Ground-state bootstrap of a loop of three Josephson junctions

Superconducting islands 1 and 2 and the ground, 0, are joined by the junctions 1–0 (area 0.5), 1–2 (flux phase π) and 2–0 (area 0.75). A junction of the default area, 1, has capacitance C and Josephson energy 0.5, in units of e²/2C. H = 4nᵀc⁻¹n + V, where c is the capacitance matrix in units of C, nⱼ = −i ∂/∂φⱼ counts Cooper pairs, with no cut-off, and
  V = −0.25 cos φ₁ − 0.375 cos φ₂ + 0.5 cos(φ₁ − φ₂).
Bound the ground energy E₀ on both sides.

Bounds, including derived ones, are rounded outwards (lower ones down, upper ones up). Gaps and growth factors come from the printed numbers, and keep two significant digits.

Here c = [1.5, −1; −1, 1.75], so the charging energy is (56n₁² + 64n₁n₂ + 48n₂²)/13. The ground state is invariant under (φ₁, φ₂) → (−φ₁, −φ₂). For an angle θ, write i[H, θ] = 2κm with [θ, m] = i, and V′ = i[m, V]. The stationarity of m sin tθ is the recursion 2κt⟨m cos tθ m⟩ = ⟨V′ sin tθ⟩ − ½κt³⟨cos tθ⟩. For instance, at t = 1:
  θ = φ₁: κ = 56/13, m = (7n₁ + 4n₂)/7, V′ = (7 sin φ₁ + 6 sin φ₂ − 6 sin(φ₁ − φ₂))/28
    ⟨m cos θ m⟩ = (91 − 1568⟨cos φ₁⟩ − 78⟨cos φ₂⟩ − 91⟨cos 2φ₁⟩ − 78⟨cos(φ₁ + φ₂)⟩ + 78⟨cos(φ₁ − φ₂)⟩ + 78⟨cos(2φ₁ − φ₂)⟩)/6272
  θ = φ₁ − φ₂: κ = 40/13, m = 0.6n₁ − 0.4n₂, V′ = 0.15 sin φ₁ − 0.15 sin φ₂ − 0.5 sin(φ₁ − φ₂)
    ⟨m cos θ m⟩ = (−130 + 39⟨cos φ₁⟩ + 39⟨cos φ₂⟩ − 800⟨cos(φ₁ − φ₂)⟩ − 39⟨cos(2φ₁ − φ₂)⟩ − 39⟨cos(φ₁ − 2φ₂)⟩ + 130⟨cos(2φ₁ − 2φ₂)⟩)/3200
  θ = φ₂: κ = 48/13, m = (2n₁ + 3n₂)/3, V′ = (4 sin φ₁ + 9 sin φ₂ + 4 sin(φ₁ − φ₂))/24
    ⟨m cos θ m⟩ = (117 − 52⟨cos φ₁⟩ − 1152⟨cos φ₂⟩ − 52⟨cos(φ₁ + φ₂)⟩ + 52⟨cos(φ₁ − φ₂)⟩ − 117⟨cos 2φ₂⟩ + 52⟨cos(φ₁ − 2φ₂)⟩)/4608

For a real periodic F, H is the local energy ε = (H exp F)/exp F plus a positive form in the operators ∂ⱼ − ∂ⱼF. Take
  F = 0.05 cos φ₁ + 0.09 cos φ₂ − 0.14 cos(φ₁ − φ₂)
  ∂₁F = −0.05 sin φ₁ + 0.14 sin(φ₁ − φ₂)
  ∂₂F = −0.09 sin φ₂ − 0.14 sin(φ₁ − φ₂)
  ε = (−3282 − 1242 cos φ₁ − 1935 cos φ₂ + 350 cos 2φ₁ + 720 cos(φ₁ + φ₂) + 3780 cos(φ₁ − φ₂) + 972 cos 2φ₂ − 840 cos(2φ₁ − φ₂) − 1008 cos(φ₁ − 2φ₂) + 1960 cos(2φ₁ − 2φ₂))/65000
A sum of squares proves ε ≥ −0.113, so E₀ ≥ −0.113.

At level L, an operator O combines products of up to L of V's exponentials, and of up to L − 1 with one nⱼ. Every state has ⟨O†O⟩ ≥ 0, and the ground state is stationary and has ⟨O†[H, O]⟩ ≥ 0 too. The least and greatest ⟨H⟩ that they allow bound E₀, by exactly checked semidefinite duals. The gap is from the lower bound to the best trial energy, relative to the energy gained from V, −E₀ ≈ 0.0614.

L | operators | lower, from ⟨O†O⟩ alone | lower | upper | gap | seconds
1 | 9 | −0.1094 | −0.0698 | none | 0.14 | 0.07
2 | 33 | −0.06162 | −0.06139085 | 1.4497 | 1.5×10⁻⁵ | 0.4

Trial states give E₀ ≤ −0.0236 (a product state) and E₀ ≤ −0.06138995 (all |nⱼ| ≤ 15). The bootstrap's upper bound can't pass about 0.93, the ground energy with n shifted by (0.5, 0), whose commutators are the same. With constraints left out at level 2:

restriction | lower | distance from the best trial energy grows by
no exponential multiplies an nⱼ | −0.06184 | ×500
only multiples of one term's angle | −0.0613960 | ×6.7
⟨O†[H, O]⟩ ≥ 0 only at level 1, stationarity kept | −0.06159 | ×220
no product of two exponentials | −0.06181 | ×470
no new operator uses φ₁ − φ₂ | −0.0634 | ×2200

The constraints bound other means too. The last two columns are uncertified.

mean of | certified at level 2, with ⟨H⟩ ≤ the trial energy | an optimum of ⟨O†O⟩ ≥ 0 at level 1 | product state
cos φ₁ | [0.03809, 0.03820] | 0.050 | 0.047
cos(φ₁ − φ₂) | [−0.14957, −0.14943] | −0.25 | 0.0044
cos φ₂ | [0.08766, 0.08776] | 0.15 | 0.094
n₁² | [0.01266, 0.01269] | 0.019 | 0.0011
n₁n₂ | [−0.01167, −0.01164] | −0.018 | 0 within 10⁻⁴
n₂² | [0.01585, 0.01588] | 0.025 | 0.0045

O = −0.1 sin φ₁ + 0.2 sin φ₂ − sin(φ₁ − φ₂) has zero mean, ⟨O[H, O]⟩ ≤ 1.677 and ⟨O²⟩ ≥ 0.543, so E₁ − E₀ ≤ 3.089 (diagonalization gives 3.061). With a flux phase of 0 on junction 1–2 instead, level 2 and a trial state put E₀ in [−0.07164, −0.07163], lower by at least 0.0102. With a flux phase of π/2 on junction 1–2 instead, level 2 and a trial state put E₀ in [−0.06653, −0.06652], lower by at least 0.00512. Second-order perturbation theory gives −0.06692, which is provably too low.